Extinction rate of a population with splitting, death by isolation and death by crowding

Each site of an infinite chain is empty (0) or holds a particle (1). Strings of adjacent sites change as follows:
1 → 0 at rate 1
010 → 101 at rate 1.5
010 → 000 at rate 1
111 → 101 at rate 2
Bound the gap α above the empty state: the supremum of the rates at which the mean particle number decays exponentially from every finite start.

Bounds are rounded outwards (lower ones down, upper ones up). Percentages come from the printed bounds.

Let [w] count the occurrences of a pattern w, with * for any site, and let a prime denote the expected rate of change. Empty sites can be eliminated, as in [10] = [1] − [11]. Then
[1]′ = −0.5[1] − [11] − 1.5[111]
[11]′ = −2[11] + 3[1*1] − 7[111] − 1.5[1*11] − 1.5[11*1] + 3[1111]
[1*1]′ = 1.5[1] − 3[11] − 7[1*1] + 6.5[111] + 3[1**1] + [1*11] + [11*1] − 9[1111] − 1.5[1**11] + 1.5[1*111] − 1.5[11**1] + 1.5[111*1]

Lower bounds. These equations need not close. It is enough to find a combination F, at least a multiple of the particle number, with F′ ≤ −γF in every finite configuration; then α ≥ γ.
- F = [1] has F′ = −0.5[1] − [11] − 1.5[111]. On the configurations 1, 11, 101, 111, 1001, 1011, 1101, 1111, −F′/F is 0.50, 1.00, 0.50, 1.67, 0.50, 0.83, 0.83, 2.00. In general −F′ − 0.5F = [11] + 1.5[111] ≥ 0, so α ≥ 0.5.
- F = 30[1] − 9[11] − 4[1*1] = 17[1] + 9[01] + 4[001] + 4[011] has F′ = −21[1] + [1*1] − 8[111] − 12[1**1] + 9.5[1*11] + 9.5[11*1] + 9[1111] + 6[1**11] − 6[1*111] + 6[11**1] − 6[111*1]. On the configurations 1, 11, 101, 111, 1001, 1011, 1101, 1111, −F′/F is 0.70, 0.82, 0.73, 1.03, 0.90, 0.84, 0.84, 0.96. In general −F′ − 0.7F = 0.1[11] + [101] + 0.2[0011] + 16[0111] + 6[1001] + 0.8[1010] + 6[00011] + 6[01001] + 9.5[01011] + 2.5[11010] ≥ 0, so α ≥ 0.7.

Upper bounds. Ending the process once its particles span more than 3 sites only speeds the decay. The shapes 1, 11, 101, 111 then have the generator G = [[−3.5,0,1.5,0], [2,−2,0,0], [4,0,−7,0], [0,2,3,−5]]. The vector f = (0, 6, 0, 4) has −Gf = (0, 12, 0, 8) ≤ 2.00f, so α ≤ 2.00. Widths 2, 4, 6, 9, 12 with f optimized give 2.00, 1.19, 0.898, 0.814, 0.7982 (the last in 3 s).

An F with F′ ≥ −γF likewise gives α ≤ γ. Linear programs over the patterns up to each length, verified in integers, give:
length | α ≥ | α ≤ | seconds
1 | 0.500 | 3.00 | 0.2
2 | 0.500 | 1.50 | 0.2
3 | 0.714 | 1.02 | 0.2
4 | 0.746 | 0.901 | 0.3
5 | 0.783 | 0.839 | 0.4
6 | 0.7923 | 0.815 | 0.7
8 | 0.7947 | 0.8002 | 13

So 0.7947 ≤ α ≤ 0.7982, a width of 0.44% of the upper bound. Counts of single sites reach 63% of the upper bound.